9 to 64 fermions held together by a power-law potential in two dimensions

N identical fermions move in the two-dimensional continuum at zero total momentum, with H = Σpᵢ²/2m + Σv(rᵢⱼ) over all pairs and v(r) = r⁴. Units are ħ = m = 1. They have four spin states. Bound the bottom E of the spectrum when these hold 3 + 3 + 2 + 1, 4 + 4 + 3 + 2, 7 + 4 + 4 + 2 or 21 + 21 + 16 + 6 particles.

Bounds are rounded outwards (lower ones down, upper ones up), with each boson energy in the summary rounded up. Gaps come from the printed numbers.

Pairs. At zero total momentum H is the sum over pairs of ap² + v with a = 2/N (Hall–Post), so an even pair is above that operator's lowest even level, and an odd pair above its lowest odd one. Even pairs outnumber odd ones by at most Σ(column − row) over the Young diagram whose columns are the spin populations.
Stars. H is also half the sum, over each choice of a central particle, of the others moving independently around it in ap² + v with a = 1/(N − 1) (Lévy-Leblond). They must fill its levels by Pauli's rule. Let Fₙ be the sum of the lowest n states; labels such as 1p count the levels within a partial wave. A spin state with n particles then contributes [(N − n)Fₙ + nFₙ₋₁]/2.
Upper bounds come from determinants of oscillator orbitals, the lowest being exp(−r²/2s), filled in the order x, y, xx, xy, …. With Q quanta, their internal kinetic energy is (Q + (N − 1))/2s, and their potential energy is a sum of Talmi integrals Iₖ, the means of v in the densities r²ᵏ exp(−r²/2s). As v is convex in r², any tangent α + λr² lies below it, and that solvable problem bounds E from the same side (envelope theory).

N = 3 + 3 + 2 + 1. At a = 2/9 the even and odd levels are at least 0.860 and 1.979. The diagram gives 3, so on average at least 16.5 of the 36 pairs are odd, and E ≥ 19.5 × 0.860 + 16.5 × 1.979 ≥ 49.42. At a = 1/8 the lowest states are at or above 0.586 (1s) and 1.348 (1p ×2), so E ≥ 6 F₃ + 6.5 F₂ + 5 F₁ = 6 × 3.282 + 6.5 × 1.934 + 5 × 0.586 ≥ 35.19. The determinant has Q = 5 and ⟨H⟩ = 6.5/s + (35/2)I₀ + (29/2)I₁ + 4I₂. At s = 0.168, I₀, I₁, … ≈ 0.225792, 0.677376, 1.35475, so ⟨H⟩ ≈ 38.690 + 19.192 and E ≤ 57.89. The tangent at r = 0.815 has α ≈ −0.44119 and λ ≈ 1.3284, so E ≥ 36α + 13√(18λ) ≥ 47.68.

N = 4 + 4 + 3 + 2. At a = 2/13 the even and odd levels are at least 0.673 and 1.548. The diagram gives 0, so at least 39 of the 78 pairs are odd, and E ≥ 39 × 0.673 + 39 × 1.548 ≥ 86.6. At a = 1/12 the lowest states are at or above 0.447 (1s), 1.029 (1p ×2) and 1.703 (1d ×2), so E ≥ 9 F₄ + 9 F₃ + 7 F₂ + F₁ = 9 × 4.208 + 9 × 2.505 + 7 × 1.476 + 1 × 0.447 ≥ 71.1. The determinant has Q = 11 and ⟨H⟩ = 11.5/s + (2033/64)I₀ + (517/16)I₁ + (135/32)I₂ + (129/16)I₃ + (105/64)I₄. At s = 0.14, I₀, I₁, … ≈ 0.1568, 0.4704, 0.9408, 1.568, 2.352, so ⟨H⟩ ≈ 82.1 + 40.7 and E ≤ 122.8. The tangent at r = 0.811 has α ≈ −0.4326 and λ ≈ 1.315, so E ≥ 78α + 23√(26λ) ≥ 100.7.

N = 7 + 4 + 4 + 2. At a = 2/17 the even and odd levels are at least 0.562 and 1.295. The diagram gives −16, so at least 76 of the 136 pairs are odd, and E ≥ 60 × 0.562 + 76 × 1.295 ≥ 132.1. At a = 1/16 the lowest states are at or above 0.369 (1s), 0.849 (1p ×2), 1.406 (1d ×2), 1.500 (2s) and 2.022 (1f ×2), so E ≥ 5 F₇ + 3.5 F₆ + 13 F₄ + 4 F₃ + 7.5 F₂ + F₁ = 5 × 8.401 + 3.5 × 6.379 + 13 × 3.473 + 4 × 2.067 + 7.5 × 1.218 + 1 × 0.369 ≥ 127.2. The determinant has Q = 20 and ⟨H⟩ = 18/s + (1435/32)I₀ + (3951/64)I₁ − (185/16)I₂ + (1399/32)I₃ − (445/32)I₄ + (715/64)I₅. At s = 0.122, I₀, I₁, … ≈ 0.119072, 0.357216, 0.714432, 1.19072, 1.78608, 2.50051, so ⟨H⟩ ≈ 147.54 + 74.29 and E ≤ 221.9. The tangent at r = 0.817 has α ≈ −0.4455 and λ ≈ 1.335, so E ≥ 136α + 36√(34λ) ≥ 181.9.

N = 21 + 21 + 16 + 6. At a = 1/32 the even and odd levels are at least 0.2326 and 0.5351. The diagram gives −484, so at least 1250 of the 2016 pairs are odd, and E ≥ 766 × 0.2326 + 1250 × 0.5351 ≥ 847. At a = 1/63 the lowest states are at or above 0.1480 (1s), 0.3406 (1p ×2), 0.5638 (1d ×2), 0.6018 (2s), 0.8111 (1f ×2), 0.8723 (2p ×2), 1.0786 (1g ×2), 1.1564 (2d ×2), 1.1833 (3s), 1.3636 (1h ×2), 1.4546 (2f ×2) and 1.5016 (3p ×2), so E ≥ 43 F₂₁ + 21 F₂₀ + 24 F₁₆ + 8 F₁₅ + 29 F₆ + 3 F₅ = 43 × 20.2183 + 21 × 18.7167 + 24 × 12.9423 + 8 × 11.5787 + 29 × 2.5586 + 3 × 1.9568 ≥ 1745. The determinant has Q = 193 and ⟨H⟩ ≈ 128/s + (2.34652×10⁵) s². At s = 0.0649, ⟨H⟩ ≈ 1972.3 + 988.4 and E ≤ 2961. The tangent at r = 0.799 has α ≈ −0.4076 and λ ≈ 1.277, so E ≥ 2016α + 256√(128λ) ≥ 2451.

Summary. The first bound puts every pair in the even level. The gap is between the best lower bound and the upper one, relative to the trial state's kinetic energy.
N | no Pauli rule | parity | stars | envelope | upper bound | gap
3 + 3 + 2 + 1 | 30.96 | 49.42 | 35.19 | 47.68 | 57.89 | 22% (parity)
4 + 4 + 3 + 2 | 52.4 | 86.6 | 71.1 | 100.7 | 122.8 | 27% (envelope)
7 + 4 + 4 + 2 | 76.4 | 132.1 | 127.2 | 181.9 | 221.9 | 27% (envelope)
21 + 21 + 16 + 6 | 468 | 847 | 1745 | 2451 | 2961 | 26% (envelope)
Subtracting the energy of a Gaussian state of as many bosons proves that antisymmetry costs at least 49.42 − 31.45 = 17.97 for N = 9, 100.7 − 53.4 = 47.3 for N = 13, 181.9 − 77.8 = 104.1 for N = 17 and 2451 − 477 = 1974 for N = 64.